Six quantum particles joined as a network of 10 bonds: bounds from springs

Six distinguishable particles of mass 1 move in the two-dimensional continuum at zero total momentum. They are bonded along 12, 15, 16, 23, 24, 25, 26, 34, 45, 56, and H = Σpᵢ²/2mᵢ + Σ_bonds v(r), with ħ = 1. Bound the ground-state energy E for v = √r and v = r.

Bounds are rounded outwards (lower ones down, upper ones up), and the constants in their formulas in the safe direction; error margins can move even an exact value by one in its last digit. Percentages come from the printed numbers.

If the kinetic energy is at least Σap², with each p conjugate to its bond, then E is at least the sum of the lowest levels e(a) of ap² + v. The naive split divides each particle's 1/2m equally among its bonds. Any springs kr²/2 on the bonds give a split that wastes nothing: if their ground state has ⟨r²⟩ = D on a bond, then a = kD²/2 and p = Σₗ⟨rₗ·r⟩pₗ/⟨r²⟩ (optimized Hall–Post). In the tables D, a and e are rounded down in turn, and sums count each bond of a row. For k = 1 the normal modes' z = ω² solve (z − 4)(z − 6)(z³ − 10z² + 30z − 26) = 0, and are 1.52, 3.31, 4, 5.17, 6, so Σω = ΣD ≈ 9.775.
bonds | naive a | D | a
12, 26 | 1/6 + 1/10 = 4/15 | 0.943617 | 0.445206
15, 56 | 1/6 + 1/8 = 7/24 | 0.961664 | 0.462398
16 | 1/6 + 1/6 = 1/3 | 0.999999 | 0.499999
23 | 1/10 + 1/4 = 7/20 | 1.056655 | 0.558259
24 | 1/10 + 1/6 = 4/15 | 0.938448 | 0.440342
25 | 1/10 + 1/8 = 9/40 | 0.867930 | 0.376651
34 | 1/4 + 1/6 = 5/12 | 1.097532 | 0.602288
45 | 1/6 + 1/8 = 7/24 | 1.004184 | 0.504192

For v = √r, scaling gives e(a) ≥ 1.51575 a^(1/5). The best springs obey k ∝ 1/D^(3/4), solved by iteration (0.04 s) and rounded.
bond | naive e | e at k = 1 | tuned k | D | a | e
12 (×2) | 1.163 | 1.28925 | 0.93 | 0.98109 | 0.44757 | 1.29062
15 (×2) | 1.184 | 1.29906 | 0.92 | 1.00137 | 0.46126 | 1.29842
16 | 1.216 | 1.31953 | 0.89 | 1.04972 | 0.49035 | 1.31440
23 | 1.228 | 1.34894 | 0.83 | 1.15103 | 0.54982 | 1.34484
24 | 1.163 | 1.28642 | 0.93 | 0.98959 | 0.45536 | 1.29508
25 | 1.124 | 1.24685 | 1 | 0.89347 | 0.39914 | 1.26139
34 | 1.272 | 1.36958 | 0.8 | 1.20727 | 0.58300 | 1.36069
45 | 1.184 | 1.32174 | 0.88 | 1.05950 | 0.49391 | 1.31630
Summing over bonds gives E ≥ 11.881 (naive), 13.06968 (k = 1) and 13.07078 (tuned k). Parabolas α + 0.377 kr²/2 that touch v lie above it, so envelope theory gives Σα + Σω ≤ 8.533 + 9.269 × √0.377, and E ≤ 14.225. A Gaussian with variances sD has ⟨H⟩ ≤ 2.3173/s + 10.857 s^(1/4), so E ≤ 13.149 at s = 0.881. Write it as exp(−ρ²/4s). Any function of this hyperradius ρ sees at most −0.92692∇² + 6.2227 √ρ in 10 dimensions, the operator that reproduces those terms, so E ≤ 13.128. A sum of 50 Gaussians reaches 13.105 (13 s).
Thus 13.07078 ≤ E ≤ 13.105. Relative to the best upper bound, the three splits fall short by 9.3%, 0.27% and 0.26%, and the envelope misses by 8.5%. Tuning the springs closes 3% of the gap left at k = 1.

For v = r, scaling gives e(a) ≥ 1.73721 a^(1/3). The best springs obey k ∝ 1/√D, solved by iteration (0.05 s) and rounded.
bond | naive e | e at k = 1 | tuned k | D | a | e
12 (×2) | 1.118 | 1.32649 | 0.96 | 0.965742 | 0.447675 | 1.32894
15 (×2) | 1.152 | 1.34335 | 0.95 | 0.985856 | 0.461658 | 1.34263
16 | 1.204 | 1.37882 | 0.93 | 1.030052 | 0.493368 | 1.37270
23 | 1.224 | 1.43042 | 0.89 | 1.114844 | 0.553080 | 1.42598
24 | 1.118 | 1.32164 | 0.95 | 0.971685 | 0.448481 | 1.32974
25 | 1.056 | 1.25458 | 1 | 0.883890 | 0.390630 | 1.26991
34 | 1.297 | 1.46707 | 0.87 | 1.165391 | 0.590789 | 1.45768
45 | 1.152 | 1.38266 | 0.92 | 1.039844 | 0.497386 | 1.37641
Summing over bonds gives E ≥ 11.591 (naive), 13.57487 (k = 1) and 13.57556 (tuned k). Parabolas α + 1.08 kr²/2 that touch v lie above it, so envelope theory gives Σα + Σω ≤ 4.943 + 9.456 × √1.08, and E ≤ 14.770. A Gaussian with variances sD has ⟨H⟩ ≤ 2.3638/s + 12.593 √s, so E ≤ 13.627 at s = 0.52. Functions of its hyperradius see at most −0.94552∇² + 4.0829 ρ in 10 dimensions, so E ≤ 13.613. A sum of 50 Gaussians reaches 13.597 (13 s).
Thus 13.57556 ≤ E ≤ 13.597. Relative to the best upper bound, the three splits fall short by 15%, 0.16% and 0.16%, and the envelope misses by 8.6%. Tuning the springs closes 3% of the gap left at k = 1.